Is there a bond in the 5gφ state of an electron and the charges 1 and 0.8?

An electron in ℝ³ has H = −½Δ − 1/r_A − 0.8/r_B in atomic units, with A and B fixed R apart. In ξ = (r_A+r_B)/R and η = (r_B−r_A)/R, the level that becomes 5g in the united atom, 5gφ, has axial angular momentum m = 3, no node in ξ and one node in η. With its energy E(R), does W = E + 0.8/R have a well, or dip under its limit at infinite R?

Bounds are rounded outwards (lower ones down, upper ones up), with the well's depth rounded down and distances after "good to" up. The percentage comes from the printed numbers.

4fφ and 5gφ never cross, so at large R they end at −1/32 (n = 4 on A) and −1/50 (n = 4 on B) (in a tie B's state is lower, as it feels the larger neighbour), 5gφ with parabolic numbers n₁ = 0, n₂ = 0. There W ≈ −1/50 − 1/(5R) + 375/(2R³) (uncertified), which attracts at long range through the charges 1 and −0.2 of the fragments.

With E = −2p²/R², 2r_Ar_B(H−E) is the sum of X = −∂(ξ²−1)∂ + 9/(ξ²−1) + p²(ξ²−1) − 1.8Rξ on ξ > 1 and Y = −∂(1−η²)∂ + 9/(1−η²) + p²(1−η²) − 0.2Rη on |η| < 1. X's lowest eigenvalue α and Y's second β grow with p and cancel at the level, so 5gφ lies above a trial energy exactly when α + β > 0 there. On Laguerre and Legendre series, X and Y are diagonal plus a sum of squares. Dropping the squares beyond a cut gives exact floors under α and β, and zeroing the coefficients beyond it gives ceilings.
An uncertified scan of the curve suggests three distances, and their energies the trial value W = −0.0242, where p² = 0.4R + 0.0121R²:
R = 30, p² ≈ 22.890: α ≥ −36.0 and β ≥ 36.4, so α + β ≥ 0.4.
R = 40, p² ≈ 35.360: α ≤ −46.4 and β ≤ 46.1, so α + β ≤ −0.3.
R = 50, p² ≈ 50.250: α ≥ −56.6 and β ≥ 57.2, so α + β ≥ 0.6.
So W is under −0.0242 at 40 but above it at 30 and 50, and has a minimum between. Shorter cuts at N Laguerre and L Legendre terms show how many that takes:
N | L | W(30) ≥ | W(40) ≤ | W(50) ≥ | well? | time
2 | 3 | −0.04137 | −0.02348 | −0.06217 | undecided | 10 ms
2 | 5 | −0.02525 | −0.02437 | −0.03102 | undecided | 9 ms
2 | 7 | −0.02407 | −0.02443 | −0.02440 | yes | 8 ms
3 | 9 | −0.02364 | −0.02450 | −0.02386 | yes | 8 ms

Closer triples narrow it. W(38) is at least 4.4×10⁻⁵ under W(36) and 2.9×10⁻⁵ under W(40). W(38.2) is at least 1.0×10⁻⁸ under W(38) and 6.9×10⁻⁷ under W(38.4). W(38.1) is at least 4.5×10⁻⁹ under W(38.08) and 2.5×10⁻⁹ under W(38.12). So a minimum lies within 0.02 of 38.1, where W ≤ −0.02453.

Here are more enclosures along 5gφ. The kinetic energy T, and W's slope, which the virial theorem gives as −(W+T)/R from unrounded values, are uncertified.
R | E | W + 1/50 | T | slope
23 | [−0.05474, −0.05473] | [0.00004, 0.00006] | 0.0399 | −0.00087
30 | [−0.05031, −0.05030] | [−0.00365, −0.00363] | 0.0317 | −0.00027
38 | [−0.04560, −0.04559] | [−0.00455, −0.00453] | 0.0246 | −2×10⁻⁶
48 | [−0.04068, −0.04067] | [−0.00402, −0.00400] | 0.0202 | 8.0×10⁻⁵
61 | [−0.03619, −0.03618] | [−0.00308, −0.00306] | 0.0196 | 5.7×10⁻⁵
95 | [−0.03041, −0.03040] | [−0.00199, −0.00197] | 0.0201 | 1.9×10⁻⁵
150 | [−0.02663, −0.02662] | [−0.00130, −0.00128] | 0.0201 | 8.2×10⁻⁶

To cover the gaps between these points, note that the product RE falls as R grows, with slope −T. So a floor under E at R keeps W ≥ −0.028 inwards as far as (RE + 0.8)/(−0.028):
E(150) ≥ −0.0267 gives RW ≥ −3.205, good to 115.
E(115) ≥ −0.0287 gives RW ≥ −2.5005, good to 90.
E(90) ≥ −0.031 gives RW ≥ −1.99, good to 72.
E(72) ≥ −0.0337 gives RW ≥ −1.6264, good to 59.
E(59) ≥ −0.0368 gives RW ≥ −1.3712, good to 49.
E(49) ≥ −0.0403 gives RW ≥ −1.1747, good to 42.
E(42) ≥ −0.0435 gives RW ≥ −1.027, good to 36.7.
E(36.7) ≥ −0.0464 gives RW ≥ −0.90288, good to 32.3.
E(32.3) ≥ −0.0489 gives RW ≥ −0.77947, good to 27.9.
E(27.9) ≥ −0.0517 gives RW ≥ −0.64243, good to 23.
E(23) ≥ −0.0548 gives RW ≥ −0.4604, good to 16.5.
E(16.5) ≥ −0.0589 gives RW ≥ −0.17185, good to 7.
E(7) ≥ −0.0637 gives RW ≥ 0.3541, good to 0.
That is 13 steps. W ≥ −0.0253 takes 29 steps (0.2 s). W ≥ −0.02465 takes 73 steps (0.4 s).

So the least W for R ≤ 150 is in [−0.02465, −0.02453], a gap of 2.6% of the depth 0.00453 that comes next. 5gφ is bound by at least 0.00453 hartree (0.12 eV) against −1/50. Multiplying both charges by t, at R/t, multiplies E by t² and the repulsion by t³, so it stays bound for t < 1 + 0.00453×38.1/0.8, which is at least 1.21.